Choosing moments to bound the energy of a six-site cluster with 10 bonds in the Hubbard model

The six sites have one orbital each, and the 10 bonds are 1–2–3–4–5–6, 1–5, 1–6, 2–4, 2–5 and 2–6. The Hamiltonian is H = −t Σ hᵢⱼ + U Σ nᵢ↑nᵢ↓, where hᵢⱼ = Σσ (c†ᵢσ cⱼσ + h.c.) hops along a bond. Here t = −1 and U = 4, so energies are in units of |t|.

E₀ is the lowest energy of this finite lattice model with four electrons. Which of 12 families of constraints raise a lower bound on it most cheaply?

Bounds are rounded outwards (lower ones down, upper ones up), and in the table of candidates, shares between 1.5% and 2% are rounded down. Unless stated otherwise, gaps and percentages come from the printed numbers.

The one-electron levels are −1.699, −1.511, −1, −0.407, 1.083 and 3.534, so four free electrons close a shell below a gap of 0.511, at a total of −6.42. With the interaction, the best determinant found, with Sᶻ = 1, gives E₀ ≤ −4.6752, and a numerical eigenvector of spin 1 over 225 determinants gives E₀ ≤ −5.0094. Their difference, 0.3342, serves as the correlation energy.

A ground state makes the matrix ⟨A†B⟩ positive semidefinite for A, B in any list of operators, and has ⟨A†(Σnᵢ − 4)⟩ = 0, so the least ⟨H⟩ under these conditions is a lower bound. The first list has 1, cᵢσ, nᵢ, nᵢ↑nᵢ↓, cᵢ↑cᵢ↓, the spins Sᵢ and their adjoints. Averaging over spin rotations and the symmetry (1↔6) leaves 86 unknown moments, and the bound is −6.3276. No state has the optimal moments found. They make site 2 empty, single and double with probabilities p₀ = 0.000, p₁ = 1.000 and p₂ = 0.000, for which Cauchy–Schwarz limits √(⟨h₁₂⟩² + ⟨h₂₃⟩² + ⟨h₂₄⟩² + ⟨h₂₅⟩² + ⟨h₂₆⟩²) to √(8p₁)(√p₀ + √p₂) = 0.00, yet they have √(0.895² + 1.519² + 0.301² + 0.021² + 0.895²) = 2.00.

At site 1 the equations of motion are
  [c₁↑, H] = c₂↑ + c₅↑ + c₆↑ + 4n₁↓c₁↑,
  [n₁↓c₁↑, H] = 4n₁↓c₁↑ + (n₁↓c₂↑ − S⁻₁c₂↓ + c†₂↓c₁↑c₁↓) + (n₁↓c₅↑ − S⁻₁c₅↓ + c†₅↓c₁↑c₁↓) + (n₁↓c₆↑ − S⁻₁c₆↓ + c†₆↓c₁↑c₁↓).
They suggest some of these 12 candidates, each taken together with adjoints, spin-rotated images and i ↔ j:
- Hubbard operators: nᵢ↓cᵢ↑ on the 6 sites
- hops: Σσ c†ᵢσ cⱼσ on the 10 bonds
- spin-flip hops: c†ᵢ↑cⱼ↓ on the 10 bonds
- spin-dressed electrons: Sᶻᵢcⱼ↑ + S⁻ᵢcⱼ↓ on the 10 bonds
- charge-dressed electrons: nᵢcⱼ↑ on the 10 bonds
- pair-dressed holes: c†ⱼ↓cᵢ↑cᵢ↓ on the 10 bonds
- spin twists: Sᵢ×Sⱼ on the 10 bonds
- assisted hops: Σσ (nᵢ,−σ − ½)c†ᵢσ cⱼσ on the 10 bonds
- distant charge dressings: nᵢcₖ↑ on the 5 pairs i, k two bonds apart
- distant pairs: cᵢσ cₖσ′ on the 5 pairs i, k two bonds apart
- two-site density matrices: ρ ⪰ 0 on the 10 bonds
- three-site density matrices: ρ ⪰ 0 on the 14 connected triples

Each round tries every candidate left. The table gives the share of the remaining gap that it closes, and in brackets the moments that it adds. Of those that close at least 2% and a third of the round's largest share, the best per added moment is kept. A row ends when its family is kept. We stop after six rounds. Figures for sets whose bounds aren't printed use unrounded values.

candidate | round 1 | round 2 | round 3 | round 4 | round 5 | round 6
Hubbard operators | 51% (32) | 34% (9)
hops | 20% (126) | 5% (111) | 1.9% (111) | 7% (85) | 1% (57) | 2% (29)
spin-flip hops | 6% (99) | 10% (84) | 1.8% (84) | 0% (61) | 0% (43) | 0% (25)
spin-dressed electrons | 0% (169) | 12% (146) | 64% (172)
charge-dressed electrons | 27% (155) | 12% (132) | 27% (158) | 33% (221)
pair-dressed holes | 42% (145) | 10% (130) | 5% (180) | 23% (241) | 25% (304) | 31% (194)
spin twists | 0% (26) | 1% (26) | 0.1% (26) | 0% (26) | 0% (26) | 0% (8)
assisted hops | 42% (360) | 9% (337) | 13% (334) | 1% (310) | 5% (238) | 21% (96)
distant charge dressings | 0.1% (51) | 0.4% (51) | 1% (64) | 1.8% (137) | 10% (87) | 9% (77)
distant pairs | 1% (29) | 1% (29) | 0.3% (23) | 1% (23) | 0.2% (23) | 0% (18)
two-site density matrices | 46% (23)
three-site density matrices | 74% (660) | 51% (637) | 53% (628) | 49% (510) | 50% (408)

round | added | moments | largest block | seconds for the kept set | E₀ ≥ | gap/correlation energy
1 | two-site density matrices | 109 | 10 | 0.1 | −5.7270 | 215%
2 | Hubbard operators | 118 | 10 | 0.1 | −5.4815 | 141%
3 | spin-dressed electrons | 290 | 25 | 0.3 | −5.1774 | 50%
4 | charge-dressed electrons | 511 | 39 | 0.5 | −5.1223 | 34%
5 | three-site density matrices | 919 | 39 | 1.1 | −5.0663 | 17%
6 | assisted hops | 1015 | 40 | 2.8 | −5.0545 | 13%

The spin-dressed electrons work together with the Hubbard operators: they raise the bound by 0.086 in round 2, but by 0.3041 in round 3. Once the two-site density matrices are in, the gain from pair-dressed holes falls from 0.558 to 0.070. Leaving one family out of the final set multiplies its gap by 1.00 (two-site density matrices), 1.85 (Hubbard operators), 2.9 (spin-dressed electrons), 1.36 (charge-dressed electrons), 2.4 (three-site density matrices) and 1.26 (assisted hops).

Here are some uncertified moments of the optima found, beside the symmetry-averaged trial state's. Spin correlations are left out where the energy needn't fix them yet.

moment | round 1 | round 2 | round 6 | trial state
⟨n₁⟩ | 0.616 | 0.716 | 0.690 | 0.688
⟨n₂⟩ | 0.874 | 0.738 | 0.676 | 0.667
⟨n₃⟩ | 0.620 | 0.550 | 0.553 | 0.545
⟨n₄⟩ | 0.646 | 0.616 | 0.676 | 0.683
⟨n₅⟩ | 0.627 | 0.665 | 0.714 | 0.730
⟨n₁↑n₁↓⟩ | 0.001 | 0.002 | 0.005 | 0.006
⟨n₂↑n₂↓⟩ | 0.012 | 0.004 | 0.005 | 0.001
⟨n₃↑n₃↓⟩ | 0.001 | 0.006 | 0.010 | 0.012
⟨n₄↑n₄↓⟩ | 0.015 | 0.014 | 0.035 | 0.039
⟨n₅↑n₅↓⟩ | 0.013 | 0.012 | 0.031 | 0.035
⟨h₁₂⟩ | −0.710 | −0.604 | −0.455 | −0.433
⟨h₁₅⟩ | −0.560 | −0.488 | −0.505 | −0.490
⟨h₁₆⟩ | −0.052 | −0.490 | −0.588 | −0.625
⟨h₂₃⟩ | −0.733 | −0.788 | −0.618 | −0.599
⟨h₂₄⟩ | −0.726 | −0.381 | −0.310 | −0.249
⟨S₁·S₂⟩ | – | – | 0.061 | 0.085
⟨S₁·S₅⟩ | – | – | 0.020 | 0.021
⟨S₁·S₆⟩ | – | – | 0.081 | 0.089
⟨S₂·S₃⟩ | – | – | 0.007 | 0.006

The mean occupations per one-electron orbital, each rounded on its own, are:

level | round 1 | round 2 | round 6 | trial state
−1.699 | 1.944 | 1.603 | 1.618 | 1.606
−1.511 | 1.338 | 1.259 | 1.115 | 1.112
−1.000 | 0.642 | 0.961 | 0.984 | 1.000
−0.407 | 0.015 | 0.171 | 0.229 | 0.222
1.083 | 0.054 | 0.004 | 0.041 | 0.048
3.534 | 0.006 | 0.003 | 0.013 | 0.012

With the multipliers checked in interval arithmetic, the families kept give −5.0545 ≤ E₀ ≤ −5.0094. For other values of U, here is the bracket with the first list and Hubbard operators, and the share of it that one more family closes.

U | −8 | −2 | 1 | 2 | 8 | 16
E₀ ≤ | −18.182 | −8.549 | −5.686 | −5.293 | −4.774 | −4.630
E₀ ≥ | −18.768 | −8.794 | −5.830 | −5.708 | −5.627 | −5.606
hops | 0% | 0% | 0% | 0.5% | 0.1% | <0.1%
spin-flip hops | 0.2% | 0% | 0% | 0% | 0% | 0%
spin-dressed electrons | 24% | 44% | 84% | 71% | 71% | 70%
charge-dressed electrons | 76% | 61% | 59% | 41% | 46% | 46%
pair-dressed holes | 32% | 34% | 17% | 11% | 2% | 1%
spin twists | 0% | 0% | 0% | 0% | 0% | 0%
assisted hops | 35% | 25% | 14% | 25% | 33% | 33%
distant charge dressings | 2% | 4% | 5% | 5% | 5% | 5%
distant pairs | 0% | 0% | 0% | 0% | 0% | 0%
two-site density matrices | 30% | 25% | 24% | 23% | 27% | 26%
three-site density matrices | 78% | 68% | 82% | 65% | 64% | 58%